Ground state of a quantum tree with four Dirichlet ends

The wires are BD, BE, CF, FG, GJ, CO, EO, GO of length 1; AB, BC, EH, FI, FO of length 3. On each, the Hamiltonian is −d²/dx². At an end marked O, ψ = 0. At the vertices A to J, ψ is continuous and its outgoing slopes add up to zero. Bound the lowest level λ₁.

Bounds are rounded outwards (lower ones down, upper ones up), and the tabulated energies are rounded up. Gaps come from the printed bounds.

The total length is 23, and cutting AB, BD, EH, FI or GJ would isolate a part from O, so rearrangement onto an interval with one free end gives λ₁ ≥ π²/2116 ≥ 0.00466.

The torsion function w solves −w″ = 1. Its vertex values, named after the vertices, obey Σ(own − neighbour's)/ℓ = Σℓ/2, summed over a vertex's wires, of lengths ℓ:

2A − 2B = 9
−A + 8B − C − 3D − 3E = 12
−2B + 14C − 6F = 15
−2B + 2D = 1
−6B + 14E − 2H = 15
−3C + 8F − 3G − I = 12
−2F + 6G − 2J = 3
−2E + 2H = 9
−2F + 2I = 9
−2G + 2J = 1

So (A, B, C, D, E, F, G, H, I, J) = (2973, 2154, 1017, 2245, 1441, 1200, 782, 2260, 2019, 873)/182.

wire | ℓ | w, with x from the first end | maximum | ∫w | ∫w²
AB | 3 | 2973/182 − x²/2 | 16.335 at A | 44.51 | 665.65
BC | 3 | 1077/91 − 53x/91 − x²/2 | 11.84 at B | 369/13 | 278.66
BD | 1 | 1077/91 + x − x²/2 | 12.34 at D | 12.17 | 148.09
BE | 1 | 1077/91 − 311x/91 − x²/2 | 11.84 at B | 9.96 | 100.48
CF | 1 | 1017/182 + 137x/91 − x²/2 | 6.593 at F | 6.17 | 38.20
EH | 3 | 1441/182 + 3x − x²/2 | 12.42 at H | 32.75 | 362.98
FG | 1 | 600/91 − 327x/182 − x²/2 | 6.593 at F | 5.53 | 31.00
FI | 3 | 600/91 + 3x − x²/2 | 11.09 at I | 28.78 | 281.50
GJ | 1 | 391/91 + x − x²/2 | 4.797 at J | 4.63 | 21.46
CO | 1 | 1017/182 − 463x/91 − x²/2 | 5.588 at C | 2.88 | 10.88
EO | 1 | 1441/182 − 675x/91 − x²/2 | 7.918 at E | 4.04 | 21.56
FO | 3 | 600/91 − 127x/182 − x²/2 | 6.593 at F | 12.14 | 60.33
GO | 1 | 391/91 − 691x/182 − x²/2 | 4.297 at G | 2.23 | 6.52

For a positive function, the least value of −w″/w is a lower bound (Barta), so λ₁ ≥ 1/max w ≥ 0.06121. As a trial state, w gives λ₁ ≤ ∫w/∫w² ≈ 194.17/2027.3, at most 0.09578.

Grounding one more vertex (ψ = 0 there) gives a lowest level of at most λ₂. The new torsion function peaks at 10.59 for A, 9.890 for B, 141/10 for C, 10.39 for D, 10.46 for E, 333/22 for F, 15.92 for G, 14.23 for H, 15.94 for I and 549/34 for J. With B grounded it has A = 9/2, C = 399/118, D = 1/2, E = 2, F = 318/59, G = 218/59, H = 13/2, I = 1167/118, J = 495/118 and peaks at I, so Barta gives λ₂ ≥ 0.101.

With more digits, the energy of w is 194.175/2027.32 ≈ 0.095779, and its variance is 23/2027.32 − 0.095779² ≈ 0.0021714. Temple's bound is 0.095779 − 0.0021714/(0.101 − 0.095779), which leaves nothing. Each further step solves −v″ = w and replaces w by v. The table gives its energy and variance, and Temple's bound both with λ₂ ≥ 0.101 and with λ₂ ≥ 0.155, which an exact count of levels proves.

step | upper | variance | lower, with 0.101 | with 0.155 | smaller gap/upper | time so far
1 | 0.09578 | 0.0021714 | no bound | 0.05911 | 38% | <1 ms
2 | 0.089453 | 0.0001638 | 0.07526 | 0.08695 | 2.8% | 3 ms
3 | 0.088046 | 4.34×10⁻⁵ | 0.08469 | 0.08739 | 0.75% | 5 ms
4 | 0.087622 | 1.33×10⁻⁵ | 0.08662 | 0.08742 | 0.23% | 8 ms

With the bound on λ₂ at 1.77 times the last energy, this converges slowly. On a wire of length ℓ, a solution of energy k² is fixed by its end values, which allows an exact count. The number of levels below k² is Σ⌊kℓ/π⌋ plus the number of negative Gaussian pivots of the vertex matrix with diagonal Σ cot kℓ and off-diagonals −1/sin kℓ.

Here every kℓ is below π, so only the pivots count.

k | pivots, A to J | count
0.2956 | 0.815, 6.16, 7.11, 1.30, 2.35, 6.12, 7.93, 0.061, 0.214, 0.115 | 0
0.2957 | 0.815, 6.15, 7.11, 1.30, 2.35, 6.12, 7.92, 0.059, 0.203, −0.024 | 1

The count alone gives 0.087379 ≤ λ₁ ≤ 0.087439. The iteration's best lower bound is sharper, so in all 0.08742 ≤ λ₁ ≤ 0.087439.